Densest packings on the spinel cation lattice that avoid given separations

The infinite spinel cation lattice has sites (1,1,−3), (3,−1,−1) of type A and (0,0,0), (2,2,0), (2,0,2), (0,2,2) of type B, repeated with periods (4,4,0), (4,0,4) and (0,4,4), with metric R² = x² + y² + z². Each site has an occupation n = 0 or 1. Pairs fall into symmetry classes, and no two particles may form a pair of an excluded class.

class | R² | example | pairs per site
1 | 8 | (0,0,0) to (2,2,0), B–B | 2
2 | 11 | (−3,1,1) to (0,0,0), A–B | 4
3 | 12 | (−1,3,−1) to (−3,1,1), A–A | 2/3
4 | 24 | (0,0,0) to (4,−2,2), B–B | 4
5 | 27 | (5,1,1) to (0,0,0), A–B | 4
5′ | 27 | (3,3,3) to (0,0,0), A–B, Δz = ±3 | 4/3
6 | 32 | (1,−3,1) to (−3,1,1), A–A | 2
6′ | 32 | (0,0,0) to (−4,4,0), B–B, no site at its midpoint | 2

Bound the greatest density θ of this hard-core gas, over all configurations, when the excluded classes are {1, 2, 3, 4, 5}, {1, 2, 3, 4, 5, 5′}, {1, 2, 3, 4, 5, 5′, 6} or {1, 2, 3, 4, 5, 5′, 6, 6′}.

An inequality that holds in every state of a small cluster can be averaged over all the cluster's symmetry images. That makes it a linear constraint on θ = ⟨n⟩ in any configuration, periodic or not. Below, a, b, c, … are the values on a cluster's sites, in order, and brackets give the classes of their pairs. In terms of the densities on each type of site, θ = (θ_A + 2θ_B)/3.

Excluding {1, 2, 3, 4, 5}.
On the pair a (0,0,0), b (2,2,0) [types BB; excluded], ⟨(1−a)(1−b)⟩ = 1 − 2θ_B ≥ 0. Hence θ ≤ 2/3.
On (−1,3,−1), (−3,1,1) [types AA; excluded], ⟨(1−a)(1−b)⟩ = 1 − 2θ_A ≥ 0. With the constraints so far, θ ≤ 1/2.
On the 6-site cluster a (−2,0,−2), b (−1,3,−1), c (0,0,0), d (2,2,0), e (−3,1,1), f (0,2,2) [types BABBAB; all pairs excluded], only one particle fits, so 1 − 2θ_A − 4θ_B ≥ 0. With the constraints so far, θ ≤ 1/6.
With particles only where x + y − z ≡ 4 mod 8 (6-site cell, space group R-3m), θ = 1/6 is attained.

Excluding {1, 2, 3, 4, 5, 5′}. The bound θ ≤ 1/6 still holds.
With the same packing, θ = 1/6 is attained.

Excluding {1, 2, 3, 4, 5, 5′, 6}. The bound θ ≤ 1/6 still holds.
With the same packing, θ = 1/6 is attained.

Excluding {1, 2, 3, 4, 5, 5′, 6, 6′}.
On a (1,1,−3), b (0,−2,−2), c (−2,0,−2), d (4,2,−2), e (3,−1,−1), f (−1,3,−1), g (−2,−2,0), k (0,0,0), l (2,2,0), m (1,−3,1), o (−3,1,1), p (4,−2,2), r (2,0,2), s (0,2,2), t (−1,−1,3) [types ABBBAABBBAABBBA], add these lines, whose means follow the arrows:
  −(a + e + f + m + o + t) → −6θ_A
  −(c + d + g + p) − 2(b + k + l + r) → −12θ_B
  cr + gl − (ds + ps) → 0, in a further class 6″, with R² = 32
Over 34 allowed states the least sum is −2, so 1 − 3θ_A − 6θ_B ≥ 0. With the constraints so far, θ ≤ 1/9.
With particles only at (2,0,−6), (0,0,0), (−6,2,0), (4,4,0), (−2,6,0), (0,−2,6), (−4,2,6), (2,4,6), with periods (8,8,0), (8,−8,0), (4,0,12) (72-site cell, space group C2/c), θ = 1/9 is attained.

excluded classes | sites in the largest cluster that the bound uses | upper bound | packing's density | gap relative to that density
{1, 2, 3, 4, 5} | 6 | 1/6 | 1/6 | 0
{1, 2, 3, 4, 5, 5′} | 6 | 1/6 | 1/6 | 0
{1, 2, 3, 4, 5, 5′, 6} | 6 | 1/6 | 1/6 | 0
{1, 2, 3, 4, 5, 5′, 6, 6′} | 15 | 1/9 | 1/9 | 0